Ising wheel of seven spins with a mode that stretches one bond and shortens another

With Pauli matrices X, Y, Z, and no cut-off on the quanta, whose energy is the unit,
H = h + a†a + gV(a + a†), g = 1,
h = 0.5(X₁ + X₂ + X₃ + X₄ + X₅ + X₆ + X₇) + Z₁Z₂ + Z₁Z₃ + Z₁Z₄ + Z₁Z₅ + Z₁Z₆ + Z₁Z₇ + Z₂Z₃ + Z₂Z₇ + Z₃Z₄ + Z₄Z₅ + Z₅Z₆ + Z₆Z₇,
V = −Z₁Z₂ + Z₁Z₃.
Enclose the lowest energy E.

Bounds are rounded outwards (lower ones down, upper ones up). Gaps come from the printed numbers.

h has the lowest level −6.980. With |A|² = A†A, dropping |a + gV|² leaves h − V² ≥ −10.882, where
V² = 2 − 2Z₂Z₃.
The bound ignores the commutators
C = [h, V] = i(Y₁Z₂ + Z₁Y₂ − Y₁Z₃ − Z₁Y₃),
D = [V, C] = −4X₁ − 2(X₂ + X₃) + 4X₁Z₂Z₃,
C†C = 4 + 2(X₁X₂ + X₁X₃ − Y₂Y₃ − Z₂Z₃).

Eigenstates have ⟨[H, Va]⟩ = ⟨(C − V)a − gV²⟩ = 0. Adding cg times this and its adjoint turns the square into |a + g(1 − c)V − gcC|², and leaves h − g²[(1 + c²)V² − c(1 − c)D + c²C†C]. Its lowest level, a lower bound on E for any c, is at least −10.725 at c = 0.02, −10.652 at 0.03, −10.519 at 0.05, −10.663 at 0.1 and −11.067 at 0.15 (near the best of eleven values tried, 60 ms in all). For c = 0.05 the operator is
h − 1.0025V² + 0.0475D − 0.0025C†C = −2.015 + 0.31X₁ + 0.405(X₂ + X₃) + 0.5(X₄ + X₅ + X₆ + X₇) − 0.005(X₁X₂ + X₁X₃ − Y₂Y₃) + Z₁Z₂ + Z₁Z₃ + Z₁Z₄ + Z₁Z₅ + Z₁Z₆ + Z₁Z₇ + Z₂Z₇ + Z₃Z₄ + Z₄Z₅ + Z₅Z₆ + Z₆Z₇ + 3.01Z₂Z₃ + 0.19X₁Z₂Z₃.

The adiabatic bound works with the coordinate q = (a + a†)/2 instead. The zero-point energy of an oscillator of frequency κ gives a†a ≥ (1 − κ²)q² − (1 − κ)/2, and what is left can be minimized at each q. The lowest level of h + 2qV is concave in q, so it lies above its chords, and its slope is at most 4 in size. At q = 0, ±0.4, …, ±2.4 it is at least −6.981, −8.11, −9.645, −11.216, −12.799, −14.388, −15.98. With κ = 0.05 the worst piece is −6.443 − 3.9725q + 0.9975q² − 0.475, at q ≈ 1.991, so E ≥ −10.874. A finer and wider grid gives −10.873 at κ = 0.05, and a coherent state at q = 2 gives E ≤ −10.387.

Ritz gives −8.162 with 1 quantum, −8.905 with 2, −9.784 with 4, −10.331 with 8 and −10.390609 with 16. From below, E ≥ x if every 128×128 pivot Fₙ = h + n − x − (n + 1)g²VFₙ₊₁⁻¹V is positive, where a completed square shows Fₙ ≥ n/2 for large n. With that and Ritz at 36 quanta, E is in [−10.3906197, −10.3906196] (0.5 s). Relative to the shift from h's level (≈ 3.41) the gaps are 14% (square), 3.8% (commutator) and 14% (adiabatic).

uncertified means | h | V² | D | C†C
lowest level at c = 0 | −6.92 | 3.96 | 8.26 | 6.39
at c = 0.05 | −6.91 | 3.97 | 8.10 | 6.33
Ritz state, with ⟨a†a⟩ ≈ 3.9 | −6.44 | 3.98 | 0.89 | 6.03

As g varies, with the lower bounds on the left:
g | square | commutator (c) | adiabatic (κ) | E | coherent state
0.25 | −7.217 | −7.158 (0.2) | −7.214 (0.65) | [−7.104, −7.103] | −6.980
0.5 | −7.936 | −7.704 (0.2) | −7.924 (0.25) | [−7.583, −7.582] | −7.488
0.75 | −9.156 | −8.794 (0.1) | −9.143 (0.1) | [−8.684, −8.683] | −8.669
1 | −10.882 | −10.519 (0.05) | −10.873 (0.05) | [−10.391, −10.390] | −10.387
1.5 | −15.853 | −15.393 (0.03) | −15.857 (0.05) | [−15.360, −15.359] | −15.358
2 | −22.838 | −22.479 (0.02) | −22.847 (0) | [−22.347, −22.346] | −22.346